Magnetization steps of spins 1 on a tube of 5 stacked triangles

All 15 sites have spin s = 1. H = Σ J Sᵢ·Sⱼ over 27 bonds:
J = 2 on 1–4, 2–5, 3–6, 4–7, 5–8, 6–9, 7–10, 8–11, 9–12, 10–13, 11–14, 12–15
J = 1 on 1–2, 1–3, 2–3, 4–5, 4–6, 5–6, 7–8, 7–9, 8–9, 10–11, 10–12, 11–12, 13–14, 13–15, 14–15
Bound the lowest energy E(S) of each total spin. With M the total Sᶻ, which M are provably the ground state's in H − hM?

Bounds on E(S) are rounded outwards (lower ones down, upper ones up), and the largest ε is rounded up. Gaps come from the printed bounds.

The polarized state has E(15) = 15×1 + 12×2 = 39. A magnon Σ uᵢS⁻ᵢ lowers this by ε if εuᵢ = Σⱼ J sⱼ(uᵢ − uⱼ). Here Σⱼ J sⱼ is 4 on {1,2,3,13,14,15} and 6 on {4…12}, which leads to ε(ε − 3)²(ε² − 6ε + 4)(ε² − 10ε + 20)(ε² − 12ε + 31)²(ε² − 16ε + 59)² = 0. The largest ε is the top root of ε² − 16ε + 59, just under 10.2361 (2-fold). With each spin split into 2s spins 1/2, magnons are bosons whose hard cores and SᶻSᶻ repulsion (J > 0) only raise the energy, so E(15 − k) ≥ 39 − 10.2361k, and ε is the saturation field.

For S = 12, split H − 10M into solvable pieces, whose minima add up to a lower bound. S(A) sums the spins on the sites A, and a ⊗ b → c gives the sizes of two spins and of their sum. M′ is a piece's own M:
  2 S₁·S₄ − 4M′ is least at 1 ⊗ 1 → 1: 2×(−1) − 4×1 = −6; likewise S₂·S₅, S₃·S₆, S₁₀·S₁₃, S₁₁·S₁₄ and S₁₂·S₁₅
  2 S₄·S₇ − 4M′ is least at 1 ⊗ 1 → 1: 2×(−1) − 4×1 = −6; likewise S₅·S₈, S₆·S₉, S₇·S₁₀, S₈·S₁₁ and S₉·S₁₂
  0.5 S(1,2,3)² − 6M′ is least at spin 3: 0.5×12 − 6×3 = −12; likewise S(13,14,15)²
  0.5 S(4,5,6)² − 2M′ is least at spin 1: 0.5×2 − 2×1 = −1; likewise S(10,11,12)²
  0.5 S(7,8,9)² − 2M′ is least at spin 1: 0.5×2 − 2×1 = −1
The pieces' fields total 6 + 4 = 10 on 1, 2, 3, 13, 14, 15; 2×4 + 2 = 10 on 4…12. Subtract the squares' s(s+1) terms, 15. The sum is −6×6 − 6×6 − 2×12 − 2×1 − 1 − 15 = −114, so at M = S, E(S) ≥ −114 + 10S.

A moment bound minimizes ⟨H⟩ requiring only ⟨O†O⟩ ≥ 0 for spin polynomials O of a given degree, and that S² acts as S(S+1) in the moments used. From degree 2 it also uses two facts about a sector's lowest state: ⟨[H, Sᵢ·Sⱼ×Sₖ]⟩ = 0, and ⟨[O, [H, O]]⟩ ≥ 0 for O = Σ c Sᵢ·Sⱼ. At S = 12 the sizes are 15 (<0.1 s) and 547 (1 s) moments. Certified bounds on E(S), with the pieces retuned for each S:
S | multiplets | magnons ≥ | pieces ≥ | degree 1 ≥ | degree 2 ≥ | trial ≤
14 | 14 | 28.763 | 28.000 | −0.178 | 28.093 | 28.764
13 | 105 | 18.527 | 17.000 | −8.853 | 18.120 | 19.240
12 | 545 | 8.291 | 6.000 | −16.828 | 9.007 | 10.192
11 | 2170 | −1.945 | −4.000 | −24.120 | 0.701 | 2.330
10 | 6993 | −12.181 | −12.667 | −30.746 | −6.838 | −4.989
9 | 18,837 | −22.417 | −20.000 | −36.720 | −13.638 | −11.809
8 | 43,290 | −32.653 | −27.000 | −42.056 | −19.716 | −17.645
7 | 85,995 | −42.889 | −34.000 | −46.766 | −25.082 | −22.969
6 | 148,785 | −53.125 | −39.000 | −50.861 | −29.735 | −27.791
5 | 224,796 | −63.361 | −43.000 | −54.352 | −33.659 | −31.710
4 | 295,659 | −73.598 | −47.000 | −57.247 | −36.836 | −35.137
3 | 334,425 | −83.834 | −48.000 | −59.555 | −39.327 | −38.120
2 | 315,420 | −94.070 | −49.000 | −61.280 | −41.174 | −40.067
1 | 227,475 | −104.306 | −50.000 | −62.427 | −42.389 | −41.408
0 | 83,097 | −114.542 | −51.000 | −63.001 | −42.966 | −42.084

Relative to the spectrum's width, about 39 + 42.084 = 81.084, the worst gaps to the trial energies are 89% for magnons (at S = 0), 15% for pieces (at S = 4), 36% for degree 1 (at S = 14) and 2.6% for degree 2 (at S = 7).

M = S is lowest wherever its trial energy − hS is below the lower bound − hS′ of every other spin S′. That proves no step below saturation.